Delsarte–Yudin and Cohn–Woo three-point bounds for 20 particles on the sphere S¹³ with the Yukawa repulsion exp(−3r)/r

N = 20 classical particles lie on the unit sphere in ℝ¹⁴, and r is the chord between two. The energy E sums exp(−3r)/r over all 190 pairs, and E₀ is its minimum.

Bounds are rounded outwards (lower ones down, upper ones up). The percentages that pairs and triples leave or close come from the printed bounds.

Write exp(−3r)/r as f(t), with t = x·y = 1 − r²/2. The zonal polynomials of S¹³ are P₁ = t, P₂ = (14t² − 1)/13, P₃ = (16t³ − 3t)/13, P₄ = (96t⁴ − 32t² + 1)/65, … By the addition theorem, each structure factor S_k = 1 + (1/10) Σ_pairs P_k(t) is a sum of squares. For h = Σ c_k P_k,
E = 200 c₀ − 10 h(1) + Σ_pairs (f − h) + 10 Σ_(k≥1) c_k S_k,
so E₀ ≥ 200 c₀ − 10 h(1) if h ≤ f and c₁, c₂, … ≥ 0.

Where should h touch f? The uniform moments are ⟨t^j⟩ = 0, 1/14, 0, … If S₁ to S_m vanished, a particle's 19 partners would have Σ t^j = 20⟨t^j⟩ − 1 = −1, 3/7, −1, … up to j = m. Rule m, the Gauss or Radau quadrature for these sums, puts w partners at each root t of a polynomial. As f's derivatives are nonnegative, its Hermite interpolant there is an h ≤ f. Each has c_k ≥ 0, and proves E₀ ≥ 10 Σ w f. The last column is the rule's own 1 + Σ w P_(m+1)(t), which no real configuration can make negative. All entries are calculated from the unrounded t and w.
m | polynomial | t (w) | f(t) | lower bound | S_(m+1)
1 | 19t + 1 | −1/19 (19) | 0.008870 | 1.6853 | −0.40
2 | (t + 1)(63t + 2) | −1 (0.41), −0.032 (18.59) | 0.001239, 0.009357 | 1.7445 | 0.73
At m = 3, 35t² + 91t + 4 has a root outside (−1, 1). Rule 2 has S₄ = 1.7, S₅ = 0.55, S₆ = 1.3, S₇ = 0.61, S₈ = 1.4, and nothing negative up to k = 14, so by duality those degrees add nothing.

For an explicit h of degree 2, round the nodes to −1, −0.05, −0.05 (doubled where h is tangent). Calculated unrounded and shown to 6 decimals, f's divided differences are
order 0: 0.001239, 0.00893, 0.00893
order 1: 0.008095, 0.022738
order 2: 0.015414
h = 0.001239 + 0.008095(t + 1) + 0.015414(t + 1)(t + 0.05)
= 0.010105 + 0.02428t + 0.015414t²
= 0.011206 + 0.02428 P₁ + 0.014313 P₂.
Here f − h = (t + 1)(t + 0.05)² f⁽³⁾(ξ)/6 ≥ 0, h(1) = 0.049799 and E₀ ≥ 1.743.

Could real particles follow rule 2? Call its shells A, B. The polynomials ℓ_a = Σ ℓ_ak P_k that are 1 on shell a and 0 on the others are −0.0328 − 1.0328 P₁, 1.0328 + 1.0328 P₁. Sums of their products would be uniform averages, so a pair in shell c, at t, would carry 20 Σ ℓ_ak ℓ_bk P_k(t)/n_k − ℓ_a(1)δ_bc − ℓ_b(1)δ_ac triangles with the other sides a and b, where n_k = 1, 14 counts harmonics. The table uses the unrounded t and ℓ.
ab on c | Gram determinant | count
AA on A | −4 | 0.629
AB on A | −1.064 | −1.219
BB on A | −0.004 | 19.809
AA on B | −1.064 | −0.027
AB on B | −0.004 | 0.437
BB on B | 0.997 | 17.153
The count is negative for AB on A and AA on B. The count is positive, although a negative determinant forbids the triangle, for AA on A, BB on A and AB on B.

For three distinct particles x, y, z let u = x·y, v = x·z, p = y·z − uv and q = (1 − u²)(1 − v²). The zonal polynomials of the azimuths about x become Q₀ = 1, Q₁ = p, Q₂ = (13p² − q)/12, Q₃ = (5p³ − pq)/4, Q₄ = (85p⁴ − 30p²q + q²)/56, Q₅ = (323p⁵ − 170p³q + 15pq²)/168, … Averaged over triples, M_k[i, j] = 18⟨u^i v^j Q_k⟩ + ⟨u^(i+j) (1 − u²)^k⟩ is positive semidefinite, by the same addition theorem, and the Gram determinant requires q ≥ p². A semidefinite program adds this up to total degree D, and interval arithmetic verifies its bound.
D | moments | nearest shells t (w) with w > 0.06, uncertified | lower bound | seconds
4 | 10 | −1 (0.4), −0.16 (1), −0.03 (17.6) | 1.7490 | 0.06
6 | 22 | −0.92 (0.5), −0.05 (10), −0.001 (8.5) | 1.7546 | 0.3
8 | 40 | −1 (0.1), −0.9 (0.4), −0.33 (0.5), −0.02 (18) | 1.7620 | 0.2
10 | 66 | −0.91 (0.5), −0.25 (0.1), −0.06 (12.1), 0.03 (6.4) | 1.7634 | 1.6
12 | 101 | −0.94 (0.5), −0.09 (6.4), −0.003 (11.6), 0.08 (0.6) | no gain | 3.1
14 | 146 | −0.94 (0.5), −0.08 (7.9), 0.005 (10.1), 0.06 (0.5) | 1.7635 | 6.3

The best of 1000 numerical descents has, numerically, 2 kinds of site (10 + 10). Its pairs lie at t = −1 (×5), −1/9 (×45), 0 (×140), where f = 0.001239, 0.007663, 0.01016. Its verified energy gives 1.7635 ≤ E₀ ≤ 1.7736. Random positions average 2.7644, so the correlation energy (the amount that the upper bound saves) is 0.9908. Pairs alone leave 2.9% of the correlation energy. Triples close 15.5% of that at D = 4, 34.7% at D = 6, 60.1% at D = 8, 64.9% at D = 10, 64.9% at D = 12 and 65.3% at D = 14, leaving 1.0%.

At D = 8 the gain over pairs (uncertified) falls to 16% without M₁ and 15% without M₂. It stays above 95% without any one of q ≥ p², M₀, M₃ and M₄. At D = 14, S₁ to S₄ are 0.0065, 0.044, 0.74, 1.6 in the relaxed optimum and 0, 0.14, 0.61, 1.8 in the trial. On the trial, the certificate's slack comes from M₂ (99%) and smaller terms (1%). No pair's slack can exceed the gap, so interval bounds on it show that a ground state has every r ≥ 0.5.